Bounds on the lowest ²A₁ and ⁴B₂ levels of HeH₃²⁺ (square, R = 1.5 bohr)

Three electrons move in the continuum around fixed nuclei: He, H(1), H(2) and H(3) go round a square of side R, where R = 1.5. In atomic units Ĥ = h₁ + h₂ + h₃ + 1/r₁₂ + 1/r₁₃ + 1/r₂₃, with h = −∇²/2 − 2/r_He − 1/r_H(1) − 1/r_H(2) − 1/r_H(3). Energies omit the nuclear repulsion, 2·1/1.5 + 2·2/1.5 + 1/2.121 + 2/2.121 ≈ 5.414. The point group is C2v, with He at (0, 0, 0.85), H(1) at (0, 1.06, −0.21), H(2) at (0, 0, −1.27) and H(3) at (0, −1.06, −0.21). In each of the sectors ²A₁ (totally symmetric) and ⁴B₂ (transforming like y), the levels are E₀ ≤ E₁ ≤ …, with each multiplet counted once. Enclose E₀.

Bounds are rounded outwards (lower ones and ρ down, upper ones up). Percentage gaps come from the printed numbers.

The simplest bound unites the centres. With the hydrogen-like g_A = −∇²/2 − 5/r_A, h = (2/5)g_He + (1/5)g_H(1) + (1/5)g_H(2) + (1/5)g_H(3), so dropping the repulsion and filling each g's shells gives at least −28.125 for doublets (1s² 2s) and −18.75 for quartets (1s 2s 2p). The states of h below −0.59 are counted by the eigenvalues above 1 of its Birman–Schwinger kernel. Expanding that in 2024 Sturmians, with a bound on the rest, shows that eigenvalue number 30 is at most 0.963, so there are only 29: 12×a₁ + 7×b₂ + 7×b₁ + 3×a₂. Gaussian orbitals |i⟩ approximate those, and 5×a₁ + 3×b₂ + 2×b₁ + a₂ more allow for correlation. Bounds on their residuals prove h ≥ Σ eᵢ|i⟩⟨i| − 0.59(1 − P), where P projects on all 40. These are the main ones used below, with their radius about the centre of charge, their mean inverse distance from each kind of centre (which shows where they sit) and their e:

orbital | √⟨r²⟩ | ⟨1/r_He⟩ | ⟨1/r_H(1)⟩ | ⟨1/r_H(2)⟩ | e
1a₁ | 1.08 | 1.84 | 0.76 | 0.56 | −3.907
2a₁ | 1.42 | 0.91 | 0.78 | 1.06 | −2.757
1b₂ | 1.54 | 0.68 | 0.97 | 0.59 | −2.431
1b₁ | 1.77 | 0.67 | 0.58 | 0.53 | −1.947
3a₁ | 2.0 | 0.64 | 0.69 | 0.87 | −1.696
4a₁ | 2.4 | 0.62 | 0.47 | 0.43 | −1.606
2b₂ | 2.3 | 0.56 | 0.53 | 0.49 | −1.401
1a₂ | 2.6 | 0.44 | 0.47 | 0.40 | −1.233

Without repulsion a configuration has its bare energy, the sum of its e. Bazley's projection restores part of the repulsion: by Cauchy–Schwarz, 1/r₁₂ is at least the operator that is (Q r₁₂ Q)⁻¹ on a set Q of orbital pairs and 0 elsewhere. One use of it is to split Ĥ into pairs, as half the sum of hᵢ + hⱼ + 2/rᵢⱼ. Each term is then above −5.588 (³A₁) as a triplet and −6.052 (¹A₁) as a singlet. That gives (3/4)(−5.588 − 6.052) ≥ −8.730 for doublets, which have on average 3/2 pairs of each kind, and (3/2)(−5.588) ≥ −8.382 for quartets, whose three pairs are all triplets. With the three projected repulsions kept together, a state with an electron outside P is only known to lie above the other two electrons' bound plus that electron's −0.59. That is a ceiling on the bounds, at −6.844 − 0.59 = −7.434 for doublets and −6.108 − 0.59 = −6.698 for quartets. With all pairs in Q, the sectors with the lowest bounds are:

sector | lowest configuration | bare | configurations | E₀ ≥
²A₁ | (1a₁)² 2a₁ | −3.907 − 3.907 − 2.757 = −10.571 | 5701 | −8.405
²B₂ | (1a₁)² 1b₂ | −3.907 − 3.907 − 2.431 = −10.245 | 5414 | −8.120
²B₁ | (1a₁)² 1b₁ | −3.907 − 3.907 − 1.947 = −9.761 | 5245 | −7.739
²A₂ | (1a₁)² 1a₂ | −3.907 − 3.907 − 1.233 = −9.047 | 4960 | ceiling
⁴B₂ | 1a₁ 2a₁ 1b₂ | −3.907 − 2.757 − 2.431 = −9.095 | 2512 | −7.471
⁴B₁ | 1a₁ 2a₁ 1b₁ | −3.907 − 2.757 − 1.947 = −8.611 | 2447 | −7.056
⁴A₁ | 1a₁ 2a₁ 3a₁ | −3.907 − 2.757 − 1.696 = −8.360 | 2519 | −6.906
⁴A₂ | 1a₁ 1b₂ 1b₁ | −3.907 − 2.431 − 1.947 = −8.285 | 2402 | −6.725

The next bare energies in ²A₁ are (1a₁)² 3a₁ at −9.510, 1a₁ (2a₁)² at −9.421 and (1a₁)² 4a₁ at −9.420. The next bare energies in ⁴B₂ are 1a₁ 2a₁ 2b₂ at −8.065, 1a₁ 1b₂ 3a₁ at −8.034 and 1a₁ 1b₂ 4a₁ at −7.944. With Q limited to pairs of the lowest orbitals (45 s in all), the ceiling and the first two levels' bounds are:

orbitals | ²A₁ ceiling | E₀ ≥ | E₁ ≥ | ⁴B₂ ceiling | E₀ ≥ | E₁ ≥
2 | −7.526 | −8.770 | −8.633 | −6.929 | −8.584 | −8.036
3 | −7.519 | −8.626 | −8.563 | −6.742 | −7.576 | −7.554
4 | −7.516 | −8.623 | −8.560 | −6.742 | −7.576 | −7.554
6 | −7.496 | −8.524 | −8.165 | −6.727 | −7.553 | −7.539
9 | −7.492 | −8.510 | −8.121 | −6.723 | −7.534 | −7.279
13 | −7.488 | −8.500 | −7.776 | −6.720 | −7.523 | −6.962
29 | −7.480 | −8.484 | −7.683 | −6.715 | −7.511 | ceiling
34 | −7.459 | −8.451 | −7.650 | −6.706 | −7.490 | ceiling
40 | −7.434 | −8.405 | −7.622 | −6.698 | −7.471 | ceiling

For a normalized ψ of K symmetrized correlated Gaussians, λ = ⟨Ĥ⟩ is an upper bound and r = (Ĥ − λ)ψ is the residual. If λ < ρ ≤ E₁, then (Ĥ − E₀)(Ĥ − ρ) ≥ 0, which gives Temple's E₀ ≥ λ − ‖r‖²/(ρ − λ). Even with half its kinetic energy, h is certified to stay above −6.3. So with T the electrons' kinetic energy and any s > 0, Ĥ + c ≥ (T + s)/2 for c = 18.9 + s/2. Dividing the product by Ĥ + c discounts the residual's short wavelengths, and gives the weighted bound E₀ ≥ λ − μ(ρ + c)/(ρ − λ) for a certified μ ≥ 2⟨r|(T + s)⁻¹|r⟩. Both norms are rounded up far enough to cover the rounding of λ.

²A₁ has ρ = −7.622, s = 5 and c = 21.4:

K | λ | ‖r‖² | μ | Temple's bound | weighted bound | seconds
2 | −8.100 | 7.73 | 0.265 | −24.3 | −15.739 | 0.2
4 | −8.185 | 5.88 | 0.158 | −18.7 | −12.052 | 0.4
8 | −8.260 | 4.86 | 0.0998 | −15.88 | −10.416 | 0.9
16 | −8.299 | 3.51 | 0.0516 | −13.49 | −9.350 | 2.3
32 | −8.319 | 2.29 | 0.0184 | −11.61 | −8.683 | 7.0
64 | −8.327 | 1.20 | 0.00617 | −10.03 | −8.448 | 26
128 | −8.3301 | 0.686 | 0.00178 | −9.299 | −8.3648 | 100

In the last row ρ − λ = 0.7081, so the weighted bound subtracts 0.00178·13.778/0.7081 ≤ 0.0347.

⁴B₂ has ρ = −6.698, s = 5 and c = 21.4:

K | λ | ‖r‖² | μ | Temple's bound | weighted bound | seconds
2 | −7.209 | 6.28 | 0.261 | −19.5 | −14.719 | 0.2
4 | −7.326 | 4.80 | 0.137 | −14.97 | −10.534 | 0.5
8 | −7.397 | 3.87 | 0.0715 | −12.94 | −8.901 | 1.4
16 | −7.430 | 2.65 | 0.0323 | −11.06 | −8.079 | 3.2
32 | −7.445 | 1.83 | 0.0118 | −9.90 | −7.678 | 8.3
64 | −7.4501 | 0.896 | 0.00385 | −8.65 | −7.5254 | 28
128 | −7.4516 | 0.548 | 0.00101 | −8.179 | −7.4714 | 110

In the last row ρ − λ = 0.7536, so the weighted bound subtracts 0.00101·14.702/0.7536 ≤ 0.0198.

Here are the lower bounds together. In brackets is each one's gap to the best upper bound, relative to the ionization energy (the ion's ground energy, from a separate trial function, less this level's upper bound: −6.799 + 8.330 = 1.531 for ²A₁) and the mean electron repulsion (1.546 for ⁴B₂).

method | ²A₁ | ⁴B₂
united centres | −28.125 (1293%) | −18.75 (731%)
bare | −10.571 (146%) | −9.095 (106%)
pairs | −8.730 (26%) | −8.382 (60%)
Bazley, 40 orbitals | −8.405 (4.9%) | −7.471 (1.3%)
Temple | −9.299 (63%) | −8.179 (47%)
weighted | −8.3648 (2.3%) | −7.4714 (1.3%)
E₀ ∈ | [−8.3648, −8.3301] | [−7.471, −7.4516]

⁴B₂ − ²A₁ is in [0.8591, 0.9132], and the first row whose bound on ⁴B₂ proves that order is "Bazley, 40 orbitals". Adding at least 5.414 for the centres puts ²A₁ above −2.951, at least 0.396 above separated ground-state He + H + H⁺ + H⁺ (at most −(2 − 5/16)² − 1/2 ≤ −3.347, by a screened 1s² trial function). Adding at least 5.414 for the centres puts ⁴B₂ above −2.057, at least 0.943 above separated ground-state He⁺ + H + H + H⁺ (−2 − 1/2 − 1/2 = −3). The lowest doublet is ²A₁, as the same methods give ²B₂ ≥ −8.120, ²B₁ ≥ −7.739 and at least −7.434 in every other sector. The lowest quartet is ⁴B₂, as the same methods give ⁴B₁ ≥ −7.056, ⁴A₁ ≥ −6.906 and ⁴A₂ ≥ −6.725. The last trial functions have these means, which are not bounds (Σ runs over the electrons or their pairs, and equivalent centres are averaged):

state | kinetic energy | r₁₂ | Σ1/rᵢⱼ | Σ1/r_He | Σ1/r_H(1) | Σ1/r_H(2)
²A₁ | 4.114 | 1.92 | 2.014 | 3.905 | 2.203 | 2.243
⁴B₂ | 4.307 | 2.21 | 1.546 | 3.218 | 2.357 | 2.154